The order of the low levels of He₃⁴⁺ (isosceles triangle with apex angle 45°, R = 1.25 bohr)

Two electrons move in the continuum around fixed nuclei: He(1) and He(3) are each a distance R from He(2), at an angle of 45°, where R = 1.25. In atomic units Ĥ = h₁ + h₂ + 1/r₁₂, with h = −∇²/2 − 2/r_He(1) − 2/r_He(2) − 2/r_He(3). Energies omit the nuclear repulsion, 4/0.9567 + 2·4/1.25 ≈ 10.581. The point group is C2v, with He(1) at (0, 0.48, −0.38), He(2) at (0, 0, 0.77) and He(3) at (0, −0.48, −0.38). Levels are numbered 1¹A₁, 2¹A₁, … in each sector. How much of their order can be proved?

Bounds are rounded outwards (lower ones down, upper ones up). Gaps come from the printed numbers.

The states of h below −1.49 are counted by the eigenvalues above 1 of its Birman–Schwinger kernel. Expanding that in 1518 Sturmians, with a bound on the rest, shows that eigenvalue number 14 is at most 0.944, so there are only 13: 6×a₁ + 3×b₂ + 3×b₁ + a₂. Gaussian orbitals |i⟩ approximate those, and 4×a₁ + 2×b₂ + 2×b₁ + a₂ more allow for correlation. Bounds on their residuals prove h ≥ Σ eᵢ|i⟩⟨i| − 1.49(1 − P), where P projects on all 22. These are the main ones used below, with their radius about the centre of charge, their mean inverse distance from each kind of centre (which shows where they sit) and their e:

orbital | √⟨r²⟩ | ⟨1/r_He(1)⟩ | ⟨1/r_He(2)⟩ | e
1a₁ | 0.785 | 1.61 | 1.15 | −6.353
2a₁ | 1.05 | 1.02 | 1.94 | −4.524
1b₂ | 1.05 | 1.53 | 0.78 | −4.139
1b₁ | 1.34 | 0.86 | 0.79 | −3.115
3a₁ | 1.9 | 0.73 | 0.61 | −2.528
4a₁ | 1.8 | 0.72 | 0.77 | −2.186
2b₂ | 1.8 | 0.71 | 0.76 | −2.175

Without repulsion a configuration has its bare energy, the sum of its e. A state with an electron outside P is only known to lie above −6.353 − 1.49 = −7.843, a ceiling on every bound from these orbitals. Bazley's projection restores part of the repulsion: by Cauchy–Schwarz, 1/r₁₂ is at least the operator that is (Q r₁₂ Q)⁻¹ on a set Q of configurations and 0 elsewhere, so that replacement lowers every level. Here Q holds all 484 products, and the true Ĥ in the same space gives upper bounds (5.7 s). Each gap is relative to the level's distance below the one-electron ion at −6.351.

level | leading configuration (uncertified) | its bare energy | lower | upper | gap
1¹A₁ | (1a₁)² 97% | −6.353 − 6.353 = −12.706 | −11.552 | −11.491 | 1.2%
1³A₁ | 1a₁ 2a₁ over 99% | −6.353 − 4.524 = −10.877 | −10.115 | −10.100 | 0.40%
2¹A₁ | 1a₁ 2a₁ 96% | −6.353 − 4.524 = −10.877 | −9.788 | −9.714 | 2.2%
1³B₂ | 1a₁ 1b₂ 99% | −6.353 − 4.139 = −10.492 | −9.687 | −9.668 | 0.57%
1¹B₂ | 1a₁ 1b₂ 95% | −6.353 − 4.139 = −10.492 | −9.340 | −9.256 | 2.9%
1³B₁ | 1a₁ 1b₁ 98% | −6.353 − 3.115 = −9.468 | −8.749 | −8.733 | 0.67%
1¹B₁ | 1a₁ 1b₁ 96% | −6.353 − 3.115 = −9.468 | −8.627 | −8.586 | 1.8%
2³A₁ | 1a₁ 3a₁ 98% | −6.353 − 2.528 = −8.881 | −8.307 | −8.288 | 0.98%
3¹A₁ | 1a₁ 3a₁ 95% | −6.353 − 2.528 = −8.881 | −8.235 | −8.183 | 2.8%
4¹A₁ | (2a₁)² 58% | −4.524 − 4.524 = −9.048 | −8.096 | −8.046 | 2.9%
2¹B₂ | 1a₁ 2b₂ 59% | −6.353 − 2.175 = −8.528 | −8.019 | −8.001 | 1.1%
2³B₂ | 1a₁ 2b₂ 63% | −6.353 − 2.175 = −8.528 | −7.953 | −7.918 | 2.2%
3³A₁ | 1a₁ 4a₁ 94% | −6.353 − 2.186 = −8.539 | −7.941 | −7.899 | 2.7%
3³B₂ | 2a₁ 1b₂ 64% | −4.524 − 4.139 = −8.663 | −7.922 | −7.899 | 1.5%

The same calculation puts every other level at −7.857 or above, so exactly 7·1 + 7·3 = 28 states lie lower, counting each level's spin and spatial degeneracy. The proved order is 1¹A₁ < 1³A₁ < 2¹A₁ < 1³B₂ < 1¹B₂ < 1³B₁ < 1¹B₁ < 2³A₁ < 3¹A₁ < 4¹A₁ < 2¹B₂ < {2³B₂, 3³A₁, 3³B₂}, with overlapping enclosures in braces. Repulsion puts 3¹A₁ below 4¹A₁, although 1a₁ 3a₁ starts 0.167 above (2a₁)².

Separate Temple–Lehmann bounds with correlated Gaussians narrow 1¹A₁ to [−11.4956385, −11.4956164], 1³A₁ to [−10.1008992, −10.1008724], 2¹A₁ to [−9.72177, −9.72160] and 1³B₂ to [−9.6698321, −9.6697867].

Where one configuration makes up at least half of both a triplet and a singlet of the same symmetry, the best of these enclosures test Hund's rule. The means are those of the pure configuration in each spin:

configuration | levels | ⟨r₁₂⟩ | ⟨1/r₁₂⟩ | singlet − triplet | lower level
1a₁ 2a₁ | 1³A₁, 2¹A₁ | 1.43, 1.06 | 0.791, 1.25 | [0.3791024, 0.3792992] | triplet
1a₁ 1b₂ | 1³B₂, 1¹B₂ | 1.36, 0.994 | 0.843, 1.36 | [0.3297867, 0.4138321] | triplet
1a₁ 1b₁ | 1³B₁, 1¹B₁ | 1.53, 1.34 | 0.761, 0.961 | [0.106, 0.163] | triplet
1a₁ 3a₁ | 2³A₁, 3¹A₁ | 1.89, 1.84 | 0.616, 0.755 | [0.053, 0.124] | triplet
1a₁ 2b₂ | 2³B₂, 2¹B₂ | 1.87, 1.85 | 0.635, 0.706 | [−0.101, −0.048] | singlet